Bounding H² instead of H: the XXZ model on an open chain of three sites

Each site has a spin ½ with Pauli matrices X, Y, Z, and a string is a product of these. Enclose the lowest eigenvalue E₀ of
  (a) H = −X₁X₂ − Y₁Y₂ − X₂X₃ − Y₂Y₃ − 3Z₁Z₂ − 3Z₂Z₃
  (b) H = X₁X₂ + Y₁Y₂ + X₂X₃ + Y₂Y₃ + 2Z₁Z₂ + 2Z₂Z₃
  (c) H = −3X₁X₂ − 3Y₁Y₂ − 3X₂X₃ − 3Y₂Y₃ + 2Z₁Z₂ + 2Z₂Z₃

Bounds are rounded outwards (lower ones down, upper ones up). Percentages come from the rounded numbers as printed.

(a) A sum Σ aP of mutually anticommuting strings squares to Σ a², so it is at least −√(Σ a²). Splitting the terms into such groups,
  −X₁X₂ − 3Z₂Z₃ ≥ −√(1 + 9) = −√10
  −3Z₁Z₂ − Y₂Y₃ ≥ −√(9 + 1) = −√10
  −Y₁Y₂ − X₂X₃ ≥ −√(1 + 1) = −√2
and E₀ ≥ −√2 − 2√10 ≥ −7.7388.

In H², only commuting pairs leave cross terms:
  2(−X₁X₂)(−Y₁Y₂) = −2Z₁Z₂
  2(−X₁X₂)(−X₂X₃) = 2X₁X₃
  2(−X₁X₂)(−3Z₁Z₂) = −6Y₁Y₂
  2(−Y₁Y₂)(−Y₂Y₃) = 2Y₁Y₃
  2(−Y₁Y₂)(−3Z₁Z₂) = −6X₁X₂
  2(−X₂X₃)(−Y₂Y₃) = −2Z₂Z₃
  2(−X₂X₃)(−3Z₂Z₃) = −6Y₂Y₃
  2(−Y₂Y₃)(−3Z₂Z₃) = −6X₂X₃
  2(−3Z₁Z₂)(−3Z₂Z₃) = 18Z₁Z₃
So H² = 22 − 2Z₁Z₂ + 2X₁X₃ − 6Y₁Y₂ + 2Y₁Y₃ − 6X₁X₂ − 2Z₂Z₃ − 6Y₂Y₃ − 6X₂X₃ + 18Z₁Z₃. Shifting H cancels Y₁Y₂, X₁X₂, Y₂Y₃ and X₂X₃: (H − 3)² = 31 + 16Z₁Z₂ + 2X₁X₃ + 2Y₁Y₃ + 16Z₂Z₃ + 18Z₁Z₃.

Grouping again,
  16Z₁Z₂ + 2X₁X₃ ≤ √(256 + 4) = 2√65
  16Z₂Z₃ + 2Y₁Y₃ ≤ √(256 + 4) = 2√65
  18Z₁Z₃ ≤ 18
Thus (H − 3)² ≤ 49 + 4√65 and E₀ ≥ −6.0139.

For an upper bound, take the state (unnormalized, with Z = 1 on ↑):
  |↑↑↑⟩ on sites 1, 2 and 3, with ⟨X₁X₂⟩ = ⟨Y₁Y₂⟩ = ⟨X₂X₃⟩ = ⟨Y₂Y₃⟩ = 0, ⟨Z₁Z₂⟩ = ⟨Z₂Z₃⟩ = 1
This gives ⟨H⟩ = −3 − 3 = −6.

Hence −6.0139 ≤ E₀ ≤ −6, a gap of 0.23% of the trial energy's depth below the spectrum's mean (at 0). Numerically (uncertified) E₀ ≈ −6.0000, so the lower bound has all of the slack.

(b) Grouping the terms,
  X₁X₂ + 2Z₂Z₃ ≥ −√(1 + 4) = −√5
  2Z₁Z₂ + Y₂Y₃ ≥ −√(4 + 1) = −√5
  Y₁Y₂ + X₂X₃ ≥ −√(1 + 1) = −√2
and E₀ ≥ −√2 − 2√5 ≥ −5.8864.

The cross terms are
  2(X₁X₂)(Y₁Y₂) = −2Z₁Z₂
  2(X₁X₂)(X₂X₃) = 2X₁X₃
  2(X₁X₂)(2Z₁Z₂) = −4Y₁Y₂
  2(Y₁Y₂)(Y₂Y₃) = 2Y₁Y₃
  2(Y₁Y₂)(2Z₁Z₂) = −4X₁X₂
  2(X₂X₃)(Y₂Y₃) = −2Z₂Z₃
  2(X₂X₃)(2Z₂Z₃) = −4Y₂Y₃
  2(Y₂Y₃)(2Z₂Z₃) = −4X₂X₃
  2(2Z₁Z₂)(2Z₂Z₃) = 8Z₁Z₃
So H² = 12 − 2Z₁Z₂ + 2X₁X₃ − 4Y₁Y₂ + 2Y₁Y₃ − 4X₁X₂ − 2Z₂Z₃ − 4Y₂Y₃ − 4X₂X₃ + 8Z₁Z₃.

Grouping again,
  −4X₁X₂ + 8Z₁Z₃ − 4Y₂Y₃ ≤ √(16 + 64 + 16) = 4√6
  −2Z₁Z₂ − 4X₂X₃ + 2Y₁Y₃ ≤ √(4 + 16 + 4) = 2√6
  −4Y₁Y₂ + 2X₁X₃ − 2Z₂Z₃ ≤ √(16 + 4 + 4) = 2√6
Thus H² ≤ 12 + 8√6 and E₀ ≥ −5.6211.

For an upper bound, take the state:
  |↑↓↓⟩ − 3|↓↑↓⟩ + |↓↓↑⟩ on sites 1, 2 and 3, with ⟨X₁X₂⟩ = ⟨Y₁Y₂⟩ = ⟨X₂X₃⟩ = ⟨Y₂Y₃⟩ = −6/11, ⟨Z₁Z₂⟩ = ⟨Z₂Z₃⟩ = −9/11
This gives ⟨H⟩ = −6/11 − 6/11 − 6/11 − 6/11 + 2·(−9/11) + 2·(−9/11) = −60/11 ≤ −5.4545.

Hence −5.6211 ≤ E₀ ≤ −5.4545, a gap of 3.1% of the trial energy's depth below the spectrum's mean (at 0). Numerically E₀ ≈ −5.4641, so the lower bound has 94% of the slack.

(c) Grouping the terms,
  −3X₁X₂ + 2Z₂Z₃ ≥ −√(9 + 4) = −√13
  2Z₁Z₂ − 3Y₂Y₃ ≥ −√(4 + 9) = −√13
  −3Y₁Y₂ − 3X₂X₃ ≥ −√(9 + 9) = −3√2
and E₀ ≥ −3√2 − 2√13 ≥ −11.4538.

The cross terms are
  2(−3X₁X₂)(−3Y₁Y₂) = −18Z₁Z₂
  2(−3X₁X₂)(−3X₂X₃) = 18X₁X₃
  2(−3X₁X₂)(2Z₁Z₂) = 12Y₁Y₂
  2(−3Y₁Y₂)(−3Y₂Y₃) = 18Y₁Y₃
  2(−3Y₁Y₂)(2Z₁Z₂) = 12X₁X₂
  2(−3X₂X₃)(−3Y₂Y₃) = −18Z₂Z₃
  2(−3X₂X₃)(2Z₂Z₃) = 12Y₂Y₃
  2(−3Y₂Y₃)(2Z₂Z₃) = 12X₂X₃
  2(2Z₁Z₂)(2Z₂Z₃) = 8Z₁Z₃
So H² = 44 − 18Z₁Z₂ + 18X₁X₃ + 12Y₁Y₂ + 18Y₁Y₃ + 12X₁X₂ − 18Z₂Z₃ + 12Y₂Y₃ + 12X₂X₃ + 8Z₁Z₃.

Grouping again,
  12X₁X₂ + 8Z₁Z₃ + 12Y₂Y₃ ≤ √(144 + 64 + 144) = 4√22
  −18Z₁Z₂ + 12X₂X₃ + 18Y₁Y₃ ≤ √(324 + 144 + 324) = 6√22
  12Y₁Y₂ + 18X₁X₃ − 18Z₂Z₃ ≤ √(144 + 324 + 324) = 6√22
Thus H² ≤ 44 + 16√22 and E₀ ≥ −10.9109.

For an upper bound, take the state:
  3|↑↑↓⟩ + 5|↑↓↑⟩ + 4|↑↓↓⟩ + 3|↓↑↑⟩ + 7|↓↑↓⟩ + 4|↓↓↑⟩ on sites 1, 2 and 3, with ⟨X₁X₂⟩ = ⟨Y₁Y₂⟩ = ⟨X₂X₃⟩ = ⟨Y₂Y₃⟩ = 43/62, ⟨Z₁Z₂⟩ = ⟨Z₂Z₃⟩ = −37/62
This gives ⟨H⟩ = −3·(43/62) − 3·(43/62) − 3·(43/62) − 3·(43/62) + 2·(−37/62) + 2·(−37/62) = −332/31 ≤ −10.7096.

Hence −10.9109 ≤ E₀ ≤ −10.7096, a gap of 1.9% of the trial energy's depth below the spectrum's mean (at 0). Numerically E₀ ≈ −10.7178, so the lower bound has 96% of the slack.